A one-dimensional mixture of three Bose gases and one Fermi gas with contact repulsion

Spinless particles fill an infinite line, with ħ = 1, total density 1 and pair potentials λc δ(x − x′). We bound the ground-state energy per particle, E, at λ = 0.05, 0.1, 1 and 10.

Species | Density | Mass | c with A | c with B | c with C | c with D
A (boson) | 0.3 | 1 | 3 | 2 | 3 | 2
B (boson) | 0.3 | 1 | 2 | 5 | 5 | 2
C (boson) | 0.1 | 1 | 3 | 5 | 6 | 3
D (fermion) | 0.3 | 0.5 | 2 | 2 | 3 | –

Bounds on E and e(γ) are rounded outwards (lower ones down, upper ones up). Gaps come from the printed numbers.

A Lieb–Liniger gas of density n, inverse mass μ and coupling g has the energy density μn³e(γ)/2, with γ = g/(μn). Here e rises from γ at weak coupling to π²/3, and is enclosed from its integral equation, at the unrounded γ. The lowest state of any symmetry is bosonic, so this is a lower bound for any set of species that share μ and g. Split H into such pieces, where the μ's of those that hold a species add to at most its 1/mass, and the g's of those that hold a pair to at most its λc. The pieces' energies add to a lower bound. Like fermions never meet, so their coupling counts as ∞.

λ | Piece | n | μ | g | γ | e(γ) ≥ | Energy
0.05 | ABCD | 1 | 0.069 | 0.05 | 0.725 | 0.4963 | 0.01712
0.05 | ABC | 0.7 | 0.42 | 0.05 | 0.170 | 0.1421 | 0.01024
0.05 | ACD | 0.7 | 0.043 | 0.05 | 1.66 | 0.9262 | 0.00683
0.05 | BCD | 0.7 | 0.043 | 0.05 | 1.66 | 0.9262 | 0.00683
0.05 | BC | 0.4 | 0.425 | 0.1 | 0.588 | 0.4189 | 0.00570
0.05 | D | 0.3 | 1.845 | ∞ | ∞ | 3.289 | 0.08192
So E ≥ 0.1286.
0.1 | ABCD | 1 | 0.17 | 0.13 | 0.765 | 0.5182 | 0.04405
0.1 | ABC | 0.7 | 0.27 | 0.0686 | 0.363 | 0.2786 | 0.01290
0.1 | ACD | 0.7 | 0.055 | 0.0686 | 1.78 | 0.9719 | 0.00917
0.1 | BCD | 0.7 | 0.055 | 0.0686 | 1.78 | 0.9719 | 0.00917
0.1 | AC | 0.4 | 0.0078 | 0.0039 | 1.25 | 0.7557 | 0.00019
0.1 | BC | 0.4 | 0.435 | 0.227 | 1.30 | 0.7798 | 0.01085
0.1 | CD | 0.4 | 0.0072 | 0.0314 | 10.9 | 2.370 | 0.00055
0.1 | A | 0.3 | 0.4972 | 0.0289 | 0.194 | 0.1599 | 0.00107
0.1 | B | 0.3 | 0.07 | 0.0058 | 0.276 | 0.2195 | 0.00021
0.1 | D | 0.3 | 1.7128 | ∞ | ∞ | 3.289 | 0.07605
So E ≥ 0.1642. Unused coupling: AB 0.0014, AC 0.0289, AD 0.0014, BC 0.0058, BD 0.0014, CC 0.0019, CD 0.0014.
1 | ABCD | 1 | 0.97 | 2 | 2.06 | 1.071 | 0.5194
1 | BC | 0.4 | 0.025 | 2.77 | 277 | 3.242 | 0.0026
1 | CD | 0.4 | 0.0039 | 1 | 641 | 3.269 | 0.0004
1 | A | 0.3 | 0.03 | 1 | 111 | 3.174 | 0.0013
1 | B | 0.3 | 0.005 | 0.23 | 153 | 3.205 | 0.0002
1 | C | 0.1 | 0.0011 | 0.23 | 2090 | 3.283 | 2×10⁻⁶
1 | D | 0.3 | 1.0261 | ∞ | ∞ | 3.289 | 0.0456
So E ≥ 0.569. Unused coupling: AC 1, BC 0.23.
10 | ABCD | 1 | 1 | 20 | 20.0 | 2.724 | 1.362
10 | D | 0.3 | 1 | ∞ | ∞ | 3.289 | 0.044
So E ≥ 1.40. Unused coupling: AA 10, AC 10, BB 30, BC 30, CC 40, CD 10.

From above, a group of species shares one Lieb–Liniger wavefunction, with μ averaged over its particles and g over its pairs. Groups that overlap are independent, and add the mean field λc n n′ for each two of their species. Separate domains divide the line; n is then the density inside one, and its energy is weighted by its share.

λ | Group | Domain (share) | n | μ | g | γ | e(γ) ≤ | Energy
0.05 | A | 1 (1) | 0.3 | 1 | 0.15 | 0.500 | 0.3660 | 0.00494
0.05 | BC | 1 (1) | 0.4 | 1 | 0.253125 | 0.633 | 0.4449 | 0.01424
0.05 | D | 1 (1) | 0.3 | 2 | ∞ | ∞ | 3.290 | 0.08883
Mean field adds 0.03600, so E ≤ 0.1441.
0.1 | ABC | 1 (1) | 0.7 | 1 | 81/245 | 0.472 | 0.3489 | 0.05984
0.1 | D | 1 (1) | 0.3 | 2 | ∞ | ∞ | 3.290 | 0.08883
Mean field adds 0.04500, so E ≤ 0.1937.
1 | AB | 1 (0.89) | 60/89 | 1 | 3 | 4.45 | 1.673 | 0.2281
1 | D | 1 (0.89) | 30/89 | 2 | ∞ | ∞ | 3.290 | 0.1121
1 | C | 2 (0.11) | 10/11 | 1 | 6 | 6.60 | 1.996 | 0.0825
Mean field adds 0.4045, so E ≤ 0.828.
10 | AB | 1 (0.54) | 10/9 | 1 | 30 | 27.0 | 2.855 | 1.057
10 | C | 2 (0.09) | 10/9 | 1 | 60 | 54.0 | 3.060 | 0.189
10 | D | 3 (0.37) | 30/37 | 2 | ∞ | ∞ | 3.290 | 0.649
So E ≤ 1.90.

Method | λ = 0.05 | λ = 0.1 | λ = 1 | λ = 10
E ≥, pieces of one species (0.1 s per λ) | 0.1019 | 0.1109 | 0.157 | 0.17
E ≥, pieces of up to two species (0.1 s) | 0.1164 | 0.1400 | 0.375 | 0.63
E ≥, pieces of up to three species (0.2 s) | 0.1264 | 0.1589 | 0.504 | 1.11
E ≥, pieces of up to four species (0.2 s) | 0.1286 | 0.1642 | 0.569 | 1.40
E ≤, all independent | 0.1455 | 0.1980 | 1.028 | 8.88
E ≤, one group | 2.1385 | 2.1385 | 2.139 | 2.14
E ≤, all apart | 0.3315 | 0.4490 | 1.234 | 1.93
E ≤, best grouping | 0.1441 | 0.1937 | 0.828 | 1.90
best gap/upper bound | 11% | 15% | 31% | 26%